A ring of 20 squares around 1/4 of a flux quantum

· · A · · · ·
· · B C D E F
· · G H ○ ○ I
· · J ○ ○ ○ K
· · L M N O P
Q R S T · · ·

A flux f = 1/4 threads the hole ○, and the lettered unit squares are field-free, with Neumann walls. Bound the lowest eigenvalue λ₁ of the continuum magnetic Laplacian.

Bounds, including those on the difference between two levels, are rounded outwards (lower ones down, upper ones up). Gaps and that difference come from the printed bounds.

For an upper bound, let ψ have constant modulus, and let its phase change only across the strips from the hole to the outside: D, E, I, J, K, N and O of length 1; CH, GH and MT of length 2. They cross at right angles in H, and add like resistors, to Σ1/length = 17/2, so λ₁ ≤ (π/2)²/(20×17/2) ≤ 0.0146.

From below, split ψ into its means on the squares and a remainder, which costs at least π². That gives 1/λ₁ ≤ 1/a + 1/π², where a is the lowest level of the squares' graph Laplacian, with the phase π/2 on LM and ST. Less 0.00945, that matrix has these Gaussian pivots:

square | neighbours | diagonal | pivot
A | B | 0.99055 | 0.991
B | A C G | 2.99055 | 1.981
C | B D H | 2.99055 | 2.486
D | C E | 1.99055 | 1.588
E | D F | 1.99055 | 1.361
F | E I | 1.99055 | 1.256
G | B H J | 2.99055 | 2.338
H | C G | 1.99055 | 0.697
I | F K | 1.99055 | 1.140
J | G L | 1.99055 | 1.096
K | I P | 1.99055 | 1.090
L | J M S | 2.99055 | 2.059
M | L N T | 2.99055 | 2.505
N | M O | 1.99055 | 1.591
O | N P | 1.99055 | 1.362
P | K O | 1.99055 | 0.328
Q | R | 0.99055 | 0.991
R | Q S | 1.99055 | 0.981
S | L R T | 2.99055 | 1.312
T | M S | 1.99055 | 6.4×10⁻⁵

All 20 are positive, so a > 0.00945 and λ₁ ≥ 0.00944. On Crouzeix–Raviart triangles of diameter h:

h | edges | Liu's bound | linear Ritz | gap/Ritz | time
1 | 138 | 0.0102 | 0.0122 | 16% | 20 ms
1/2 | 516 | 0.01069 | 0.01146 | 6.7% | 50 ms
1/4 | 1992 | 0.01090 | 0.01121 | 2.8% | 80 ms
1/8 | 7824 | 0.01098 | 0.01111 | 1.2% | 0.4 s

Given Liu's bound on a higher level, Lehmann–Goerisch with quartic elements encloses two.

f | graph bound | given | λ₁ | λ₂ | strips' bound
1/10 | 0.00153 | λ₃ ≥ 0.193 | 0.001804 to 0.001805 | 0.1308 to 0.1309 | π²/4250 ≤ 0.00233
1/5 | 0.00609 | λ₃ ≥ 0.207 | 0.007138 to 0.007139 | 0.1109 to 0.1110 | 2π²/2125 ≤ 0.00929
1/4 | 0.00944 | λ₃ ≥ 0.213 | 0.01104 to 0.01105 | 0.1003 to 0.1004 | π²/680 ≤ 0.0146
3/10 | 0.0133 | λ₃ ≥ 0.219 | 0.01568 to 0.01569 | 0.08988 to 0.08990 | 9π²/4250 ≤ 0.0210
2/5 | 0.0224 | λ₃ ≥ 0.226 | 0.02634 to 0.02635 | 0.07113 to 0.07115 | 8π²/2125 ≤ 0.0372
9/20 | 0.0266 | λ₃ ≥ 0.228 | 0.03114 to 0.03115 | 0.06425 to 0.06426 | 81π²/17000 ≤ 0.0471
1/2 | 0.0285 | λ₃ ≥ 0.229 | 0.03329 to 0.03330 | 0.06140 to 0.06141 | π²/170 ≤ 0.0581

At f = 1/2 they avoid crossing by 0.0281 to 0.0282, and the lower quartic state has these probabilities, in percent and uncertified:

  ·   · 6.4   ·   ·   ·   ·
  ·   · 6.2 5.2 3.2 1.4 0.5
  ·   · 6.5 5.9   ○   ○ 0.1
  ·   · 7.1   ○   ○   ○ 0.3
  ·   · 7.6 6.6 4.6 2.5 1.2
9.9 9.2 8.2 7.4   ·   ·   ·